Enclosing the natural occupation numbers of 2-pyrimidinone

2-Pyrimidinone, C₄H₄N₂O, is the planar ring NH–C(O)–N–CH–CH–CH, numbered 1 to 6 in that order, with O7 on C2. The ring atoms lie on a circle in the yz plane, with z pointing from its centre to N1 and numbers increasing from +z towards +y, and outside bonds are radial. It has N1–C2 = 1.41, C2–N3 = 1.40, N3–C4 = 1.30, C4–C5 = 1.43, C5–C6 = 1.37, C6–N1 = 1.36, C2–O7 = 1.21, N–H = 1.01 and C–H = 1.09 Å. Ĥ is the Coulomb Hamiltonian of 8 π electrons (42 more are frozen) in 7 orbitals: π₁² π₂² π₃² π₄² of Hartree–Fock (RHF) in cc-pVDZ, and the 3 virtual π combinations closest to the STO-3G space. Its rounded integrals define a finite-basis problem, not the continuum one. Energies are in mEh, with totals counted from E(RHF) = −337.586 Eh. The Fock levels are π₁ −624 (34% on N1), π₂ −493 (38% on O7), π₃ −467 (34% on C4), π₄ −335 (34% on C5), π₅ 165 (33% on C4), π₆ 250 (35% on C2) and π₇ 408 (22% on C2). Percentages are uncertified weights of orbitals on atoms and, below, of vectors in excitations i → a of the RHF determinant (only the largest are listed).

ψ is the lowest of 490 ¹A′ states (in Cs), and n₁ ≥ … ≥ n₇ are the eigenvalues of its spin-summed one-electron density matrix. Given sharp floors L under its energy and β under the next level, bound them from the energies E and occupations of trial states φ: configuration interaction truncated by excitation rank. Bounds are rounded outwards. Widths are taken from the printed bounds; other table entries, intermediate steps and diagnostics use unrounded values.

As an exception, sums of occupations come from their rounded bounds. The margin (±) from Weyl's inequality is rounded up.

The second ¹A′ level (75% π₄ → π₅), rounded down, is β = 183. A verified Cholesky factorization of Ĥ − β plus a rank-one term proves that only ψ lies below it (this step needs the whole matrix, and is not timed below). A converged Temple bound gives L ≈ −68.6101. By Eckart, the angle between φ and ψ has sin²θ ≤ (E − L)/(β − L). Half of any orbital's occupation is a probability, sin²α, and no measurement separates two states by more than their angle, so α moves by at most θ. By min–max this holds for each n_k.

CISD lies 4.1037 above L, so θ ≤ arcsin √(4.1037/251.610) ≈ 0.1281. Its n₅ = 0.0621 has α = 0.1772, so ψ's lies between 2 sin²(0.1772 − θ) and 2 sin²(0.1772 + θ), in [0.004, 0.181]. Its n₄ = 1.9413 has α = 1.3986, so ψ's lies between 2 sin²(1.3986 − θ) and 2 sin²(1.3986 + θ), in [1.825, 1.997]. Weyl's inequality with the trace distance gives only n₅ = 0.0621 ± 0.256, which does not even prove it positive. The last column divides by the uncertified true n₅ = 0.0742.
φ | dimension | ms to find φ | E − L | θ ≤ | true θ (uncertified) | n₄ of φ | of ψ | n₅ of φ | of ψ | width/n₅
RHF | 1 | <0.1 | 68.6 | 0.550 | 0.30 | 2 | [1.454, 2] | 0 | [0, 0.546] | 7.4
CISD | 91 | 0.7 | 4.10 | 0.129 | 0.058 | 1.9413 | [1.825, 1.997] | 0.0621 | [0.004, 0.181] | 2.4
CISDT | 255 | 5 | 2.95 | 0.109 | 0.045 | 1.9381 | [1.841, 1.991] | 0.0653 | [0.010, 0.164] | 2.1
CISDTQ | 420 | 13 | 0.0580 | 0.0152 | 0.0050 | 1.9297 | [1.918, 1.941] | 0.0739 | [0.062, 0.086] | 0.32
CISDTQ5 | 480 | 19 | 0.0312 | 0.0112 | 0.0034 | 1.9296 | [1.921, 1.938] | 0.0741 | [0.065, 0.083] | 0.24

With CISDTQ5's θ ≤ 0.0112:
occupation | φ's natural orbital | in φ | α | in ψ
n₁ | 71% π₁ | 1.9891 | 1.4969 | [1.9855, 1.9922]
n₂ | 74% π₂ | 1.9632 | 1.4347 | [1.956, 1.969]
n₃ | 61% π₃ | 1.9542 | 1.4189 | [1.947, 1.961]
n₄ | 63% π₄ | 1.9296 | 1.3821 | [1.921, 1.938]
n₅ | 88% π₅ | 0.0741 | 0.1936 | [0.065, 0.083]
n₆ | 89% π₆ | 0.0538 | 0.1647 | [0.046, 0.062]
n₇ | 98% π₇ | 0.0361 | 0.1348 | [0.030, 0.043]

The weak occupations, from n₅ on, add up to [0.141, 0.188], while 8 less the others gives [0.139, 0.191]. Between 0.02 and 1.98, a common rule for choosing active orbitals, lie n₂ to n₇, and provably no others. Lowering L by 0.1 would widen n₅ to [0.057, 0.093], by 1 to [0.033, 0.130] and by 10 to [0, 0.291].